Kerr modes with hopping on the complete bipartite graph of 2 + 3 sites

The a are boson annihilation operators, with no limit on the numbers n = a†a. Enclose the lowest eigenvalue E₀ of
  (a) H = 6a₁†a₁ + 6a₂†a₂ + 2a₃†a₃ + 2a₄†a₄ + 2a₅†a₅ + a₁†²a₁² + a₂†²a₂² + a₃†²a₃² + a₄†²a₄² + a₅†²a₅² − (2a₃†a₁ + 2a₄†a₁ + 2a₅†a₁ + 12a₁² + 2a₃†a₂ + 2a₄†a₂ + 2a₅†a₂ + 12a₂² + 3a₃² + 3a₄² + 3a₅² + h.c.)
  (b) H = 3a₁†²a₁² + 3a₂†²a₂² + a₃†²a₃² + a₄†²a₄² + a₅†²a₅² − (3a₃†a₁ + 3a₄†a₁ + 3a₅†a₁ + 2a₁² + 3a₃†a₂ + 3a₄†a₂ + 3a₅†a₂ + 2a₂² + 4a₃² + 4a₄² + 4a₅² + h.c.)
  (c) H = 6a₁†a₁ + 6a₂†a₂ − 8a₃†a₃ − 8a₄†a₄ − 8a₅†a₅ + 2a₁†²a₁² + 2a₂†²a₂² + 2a₃†²a₃² + 2a₄†²a₄² + 2a₅†²a₅² − (6a₃†a₁ + 6a₄†a₁ + 6a₅†a₁ + 3a₁² + 6a₃†a₂ + 6a₄†a₂ + 6a₅†a₂ + 3a₂² + 6a₃² + 6a₄² + 6a₅² + h.c.)

Bounds are rounded outwards (lower ones down, upper ones up). Percentages come from the rounded numbers as printed.

(a) With |A|² = A†A, put each term that changes the n's into a square:
  (1/3)|3a₁ − 2a₃|² = 3a₁†a₁ + (4/3)a₃†a₃ − (2a₃†a₁ + h.c.)
  (1/6)|3a₁ − 4a₄|² = (3/2)a₁†a₁ + (8/3)a₄†a₄ − (2a₄†a₁ + h.c.)
  (1/6)|3a₁ − 4a₅|² = (3/2)a₁†a₁ + (8/3)a₅†a₅ − (2a₅†a₁ + h.c.)
  (1/3)|3a₂ − 2a₃|² = 3a₂†a₂ + (4/3)a₃†a₃ − (2a₃†a₂ + h.c.)
  (1/10)|4a₂ − 5a₄|² = (8/5)a₂†a₂ + (5/2)a₄†a₄ − (2a₄†a₂ + h.c.)
  (1/3)|2a₂ − 3a₅|² = (4/3)a₂†a₂ + 3a₅†a₅ − (2a₅†a₂ + h.c.)
  |−12 + a₁²|² = 144 + a₁†²a₁² − (12a₁² + h.c.)
  |−12 + a₂²|² = 144 + a₂†²a₂² − (12a₂² + h.c.)
  (3/14)|−7 + 2a₃²|² = 21/2 + (6/7)a₃†²a₃² − (3a₃² + h.c.)
  (3/5)|−5 + a₄²|² = 15 + (3/5)a₄†²a₄² − (3a₄² + h.c.)
  (3/5)|−5 + a₅²|² = 15 + (3/5)a₅†²a₅² − (3a₅² + h.c.)
Since a†²a² = n(n − 1), what is left is −657/2 and a function of each whole number n:
  nothing on site 1
  (1/15)n₂ ≥ 0, at n₂ = 0
  (1/7)n₃(n₃ − 1) − (2/3)n₃ ≥ −8/7, at n₃ = 3
  (2/5)n₄(n₄ − 1) − (19/6)n₄ ≥ −118/15, at n₄ = 4
  (2/5)n₅(n₅ − 1) − (11/3)n₅ ≥ −31/3, at n₅ = 5
The squares are nonnegative, so adding all this gives E₀ ≥ −347.8429.

For an upper bound, take coherent states with α = (3.4, 3.4, 2.2, 2.2, 2.2), which replace each a and a† by its α. Then ⟨H⟩ = 6·11.56 + 6·11.56 + 2·4.84 + 2·4.84 + 2·4.84 + 133.6336 + 133.6336 + 23.4256 + 23.4256 + 23.4256 − 4·7.48 − 4·7.48 − 4·7.48 − 24·11.56 − 4·7.48 − 4·7.48 − 4·7.48 − 24·11.56 − 6·4.84 − 6·4.84 − 6·4.84 = −316.216.

Hence −347.8429 ≤ E₀ ≤ −316.216, a gap of 10% of the trial energy's depth below the vacuum (at 0).

(b) Take
  (1/2)|3a₁ − 2a₃|² = (9/2)a₁†a₁ + 2a₃†a₃ − (3a₃†a₁ + h.c.)
  (1/2)|3a₁ − 2a₄|² = (9/2)a₁†a₁ + 2a₄†a₄ − (3a₄†a₁ + h.c.)
  (1/2)|3a₁ − 2a₅|² = (9/2)a₁†a₁ + 2a₅†a₅ − (3a₅†a₁ + h.c.)
  (1/2)|3a₂ − 2a₃|² = (9/2)a₂†a₂ + 2a₃†a₃ − (3a₃†a₂ + h.c.)
  (1/2)|3a₂ − 2a₄|² = (9/2)a₂†a₂ + 2a₄†a₄ − (3a₄†a₂ + h.c.)
  (1/2)|3a₂ − 2a₅|² = (9/2)a₂†a₂ + 2a₅†a₅ − (3a₅†a₂ + h.c.)
  (2/3)|−3 + a₁²|² = 6 + (2/3)a₁†²a₁² − (2a₁² + h.c.)
  (2/3)|−3 + a₂²|² = 6 + (2/3)a₂†²a₂² − (2a₂² + h.c.)
  (2/3)|−6 + a₃²|² = 24 + (2/3)a₃†²a₃² − (4a₃² + h.c.)
  (2/3)|−6 + a₄²|² = 24 + (2/3)a₄†²a₄² − (4a₄² + h.c.)
  (2/3)|−6 + a₅²|² = 24 + (2/3)a₅†²a₅² − (4a₅² + h.c.)
What is left is −84 and
  (7/3)n₁(n₁ − 1) − (27/2)n₁ ≥ −53/2, at n₁ = 3
  (7/3)n₂(n₂ − 1) − (27/2)n₂ ≥ −53/2, at n₂ = 3
  (1/3)n₃(n₃ − 1) − 4n₃ ≥ −14, at n₃ = 6
  (1/3)n₄(n₄ − 1) − 4n₄ ≥ −14, at n₄ = 6
  (1/3)n₅(n₅ − 1) − 4n₅ ≥ −14, at n₅ = 6
So E₀ ≥ −179.

For an upper bound, take coherent states with α = (1.6, 1.6, 2.4, 2.4, 2.4). Then ⟨H⟩ = 3·6.5536 + 3·6.5536 + 33.1776 + 33.1776 + 33.1776 − 6·3.84 − 6·3.84 − 6·3.84 − 4·2.56 − 6·3.84 − 6·3.84 − 6·3.84 − 4·2.56 − 8·5.76 − 8·5.76 − 8·5.76 = −158.1056.

Hence −179 ≤ E₀ ≤ −158.1056, a gap of 13% of the trial energy's depth below the vacuum (at 0).

(c) Take
  6|a₁ − a₃|² = 6a₁†a₁ + 6a₃†a₃ − (6a₃†a₁ + h.c.)
  6|a₁ − a₄|² = 6a₁†a₁ + 6a₄†a₄ − (6a₄†a₁ + h.c.)
  (1/2)|4a₁ − 3a₅|² = 8a₁†a₁ + (9/2)a₅†a₅ − (6a₅†a₁ + h.c.)
  (1/2)|4a₂ − 3a₃|² = 8a₂†a₂ + (9/2)a₃†a₃ − (6a₃†a₂ + h.c.)
  6|a₂ − a₄|² = 6a₂†a₂ + 6a₄†a₄ − (6a₄†a₂ + h.c.)
  6|a₂ − a₅|² = 6a₂†a₂ + 6a₅†a₅ − (6a₅†a₂ + h.c.)
  (3/5)|−5 + a₁²|² = 15 + (3/5)a₁†²a₁² − (3a₁² + h.c.)
  (3/5)|−5 + a₂²|² = 15 + (3/5)a₂†²a₂² − (3a₂² + h.c.)
  (3/4)|−8 + a₃²|² = 48 + (3/4)a₃†²a₃² − (6a₃² + h.c.)
  (3/4)|−8 + a₄²|² = 48 + (3/4)a₄†²a₄² − (6a₄² + h.c.)
  (3/4)|−8 + a₅²|² = 48 + (3/4)a₅†²a₅² − (6a₅² + h.c.)
What is left is −174 and
  (7/5)n₁(n₁ − 1) − 14n₁ ≥ −42, at n₁ = 5
  (7/5)n₂(n₂ − 1) − 14n₂ ≥ −42, at n₂ = 5
  (5/4)n₃(n₃ − 1) − (37/2)n₃ ≥ −78, at n₃ = 8
  (5/4)n₄(n₄ − 1) − 20n₄ ≥ −90, at n₄ = 8
  (5/4)n₅(n₅ − 1) − (37/2)n₅ ≥ −78, at n₅ = 8
So E₀ ≥ −504.

For an upper bound, take coherent states with α = (2.4, 2.4, 2.8, 2.8, 2.8). Then ⟨H⟩ = 6·5.76 + 6·5.76 − 8·7.84 − 8·7.84 − 8·7.84 + 2·33.1776 + 2·33.1776 + 2·61.4656 + 2·61.4656 + 2·61.4656 − 12·6.72 − 12·6.72 − 12·6.72 − 6·5.76 − 12·6.72 − 12·6.72 − 12·6.72 − 6·5.76 − 12·7.84 − 12·7.84 − 12·7.84 = −452.736.

Hence −504 ≤ E₀ ≤ −452.736, a gap of 11% of the trial energy's depth below the vacuum (at 0).